The best shape of cluster for the mass-imbalanced Hubbard model on the Union Jack lattice at n = 1

Spin-½ electrons move on an infinite two-dimensional lattice with sites A and B in each cell. Each cell's bonds, with the far end's cell offset in brackets, are of two types:
  α (half-diagonals): A–B, B–A(1,0), B–A(0,1), B–A(1,1), with t↑ = 1, t↓ = 0.8
  β (sides): A–A(1,0), A–A(0,1), with t↑ = 0.25, t↓ = 0.2
Coordination numbers are 8 for A, and 4 for B.

  H = Σ_bonds [−t↑ T↑_ij − t↓ T↓_ij] + Σ_sites U d_i,

with T↑_ij = c†_i↑ c_j↑ + h.c., T↓_ij = c†_i↓ c_j↓ + h.c., n_i = n_i↑ + n_i↓ and d_i = n_i↑ n_i↓. Here U = 10. There is n = 1 electron per site, with any magnetization, and e is the ground-state energy per site.

Which of these clusters of five sites gives the highest lower bound on e? Sites are named by position, so B10 is site B of cell (1,0).
  (a) A01 A02 B02 A10 A11
  (b) A01 B02 B10 A11 A12
  (c) A00 A01 B01 B11 A12
  (d) A00 A01 B01 B10 A11
  (e) A01 B01 B10 A11 B11
  (f) A01 B10 A11 B11 A21
  (g) B00 A01 B01 B10 A11
  (h) A00 B00 A01 B01 A11
  (i) A00 B00 A01 A10 A11

Bounds are rounded outwards (lower ones down, upper ones up). Gaps come from the printed numbers.

Averaging a ground state over the lattice's symmetries keeps its energy and gives equivalent terms equal means. So if a cluster operator h has the same total coefficient, for each type of term, as one cell of H − μ Σ n_i, then 2e − 2μ = ⟨h⟩, which is at least the lowest level λ of h over all sectors of particle number and Sᶻ. Each bound has its own best μ, and a cluster's means refer to a mixture of the lowest states of h with the right density. A cell has four α bonds and two β bonds, so with the sites numbered as listed, equal weights are:
cluster | bonds | shape | weight of a bond (α, β) | of a site (A, B)
(a) | α 23, β 12 15 45 | path | 4, 2/3 | 1/4, 1
(b) | α 25 34, β 14 45 | tree | 2, 1 | 1/3, 1/2
(c) | α 23 35 45, β 12 | path | 4/3, 2 | 1/3, 1/2
(d) | α 23 35 45, β 12 25 | triangle, two dangling sites | 4/3, 1 | 1/3, 1/2
(e) | α 12 24 34 45, β 14 | triangle, two dangling sites | 1, 2 | 1/2, 1/3
(f) | α 23 25 34 45, β 13 35 | two triangles, one dangling site | 1, 1 | 1/3, 1/2
(g) | α 12 15 23 35 45, β 25 | two triangles, one dangling site | 4/5, 2 | 1/2, 1/3
(h) | α 12 23 25 34 45, β 13 35 | three triangles | 4/5, 1 | 1/3, 1/2
(i) | α 12 23 24 25, β 13 14 35 45 | four triangles | 1, 1/2 | 1/4, 1

Upper bounds come from trial states. Uncorrelated sites, filled at random so as to minimize just the on-site terms, have energy 0. A Hartree–Fock state (local spins up to 0.47, hardly any net spin) gives e ≤ −0.3183. Separate strips holding 7/9 of the bonds, in matrix-product states of bond dimension 120, give e ≤ −0.3124. A gap is the distance from a lower bound to −0.3183, relative to the energy 0.3183 gained over the uncorrelated sites.

Each bound is at its best μ. N lists the particle numbers in one optimal mixture, with uncertified probabilities.
cluster | equal weights | optimized weights | gap | N | seconds
(a) | −2.3909 | −1.9017 | 497% | 3 (0.05), 4 (0.12), 5 (0.68), 6 (0.06), 7 (0.08), others (0.01) | 0.5
(b) | −2.0878 | −1.8923 | 495% | 4 (0.11), 5 (0.78), 6 (0.11) | 0.6
(c) | −1.3237 | −1.0731 | 237% | 4 (0.01), 5 (0.98), 6 (0.01) | 0.4
(d) | −1.3011 | −0.9477 | 198% | 4 (0.08), 5 (0.84), 6 (0.08) | 0.5
(e) | −0.9738 | −0.7390 | 132% | 4 (0.04), 5 (0.91), 6 (0.05) | 0.5
(f) | −0.8795 | −0.7792 | 145% | 4 (0.045), 5 (0.896), 6 (0.059) | 0.3
(g) | −0.7436 | −0.6622 | 108% | 4 (0.01), 5 (0.99) | 0.4
(h) | −0.7415 | −0.6605 | 108% | 5 (0.99), 6 (0.01) | 0.7
(i) | −0.6525 | −0.6525 | 105% | 5 | 0.2

Cluster (i) is best either way. Reweighting helps (a) most, by 0.4892.

The weights of (a), at μ = 5, round to
  h = −3.2 T↓_23 − 0.4 T↓_12 − 4 T↑_23 − 0.5 T↑_12 + 10 d_2 + 10 d_3 − 5 n_2 − 5 n_3.
With 0, 1, 2, … electrons the lowest levels are about 0.00, −9.01, −13.803, −13.804, −13.804, −13.804, −13.804, −13.804, −13.803, −9.01, 0.00. The proved minimum gives e ≥ [−13.8036 + 5 × 2]/2 = −1.9018. A separate certificate, not shown, has less rounded coefficients, and its own minimum over all particle numbers gives −1.9017.

The weights of (h), at μ = 5.2, round to
  h = −0.52 T↓_12 − 0.92 T↓_23 − 0.89 T↓_25 − 0.47 T↓_34 − 0.4 T↓_45 − 0.1 T↓_13 − 0.3 T↓_35 − 0.68 T↑_12 − 1.18 T↑_23 − 1.14 T↑_25 − 0.52 T↑_34 − 0.48 T↑_45 − 0.25 T↑_13 − 0.25 T↑_35 + 0.18 d_1 + 5.36 d_3 + 4.46 d_5 + 9.41 d_2 + 0.59 d_4 − 0.23 n_1 − 2.76 n_3 − 2.21 n_5 − 4.9 n_2 − 0.3 n_4.
The levels are about 0.00, −5.89, −9.30, −11.01, −11.47, −11.721, −11.714, −11.27, −9.08, −6.23, −0.80. The proved minimum gives e ≥ [−11.7210 + 5.2 × 2]/2 = −0.6605.

For (i) the weights, at μ = 5.66, round to
  h = −3.2(T↓_12 + T↓_23 + T↓_24 + T↓_25)/4 − 0.4(T↓_13 + T↓_14 + T↓_35 + T↓_45)/4 − 4(T↑_12 + T↑_23 + T↑_24 + T↑_25)/4 − 0.5(T↑_13 + T↑_14 + T↑_35 + T↑_45)/4 + 10(d_1 + d_3 + d_4 + d_5)/4 + 10 d_2 − 5.66(n_1 + n_3 + n_4 + n_5)/4 − 5.66 n_2.
The levels are about 0.00, −6.49, −9.15, −10.42, −11.68, −12.625, −11.98, −10.92, −9.73, −7.89, −2.64. The proved minimum gives e ≥ [−12.6249 + 5.66 × 2]/2 ≥ −0.6525.

The gap 0.3342 of (i) splits among the terms of H by the difference of their uncertified means:
term | coefficient per site | mean in the bound | in the best trial state | part of the gap
T↑_ij on α bonds | −2 | 0.3410 | 0.1851 | 0.312
T↓_ij on α bonds | −1.6 | 0.3410 | 0.1496 | 0.306
T↑_ij on β bonds | −0.25 | 0.1151 | 0.0359 | 0.020
T↓_ij on β bonds | −0.2 | −0.1151 | −0.0214 | −0.019
d_i on A | 5 | 0.0347 | 0.0364 | 0.009
d_i on B | 5 | 0.0815 | 0.0227 | −0.294

Two shapes can share H, each adding its own λ. Pairing (i) with (g) gives −0.5971, with (e) −0.6120, with (h) −0.6278 and with (f) −0.6307, and pairing it with (a), (b), (c) or (d) gains nothing at this precision.

Result: −0.5971 ≤ e ≤ −0.3183, a gap of 88%. The lower bound comes from pairing (i) with (g), by a separate certificate that is not shown.

With U set to zero, the optimized bounds become (a) −3.6281, (b) −3.6141, (c) −2.7103, (d) −2.5461, (e) −2.1267, (f) −1.9596, (g) −1.9559, (h) −1.9366 and (i) −1.9161, so the lead is unchanged.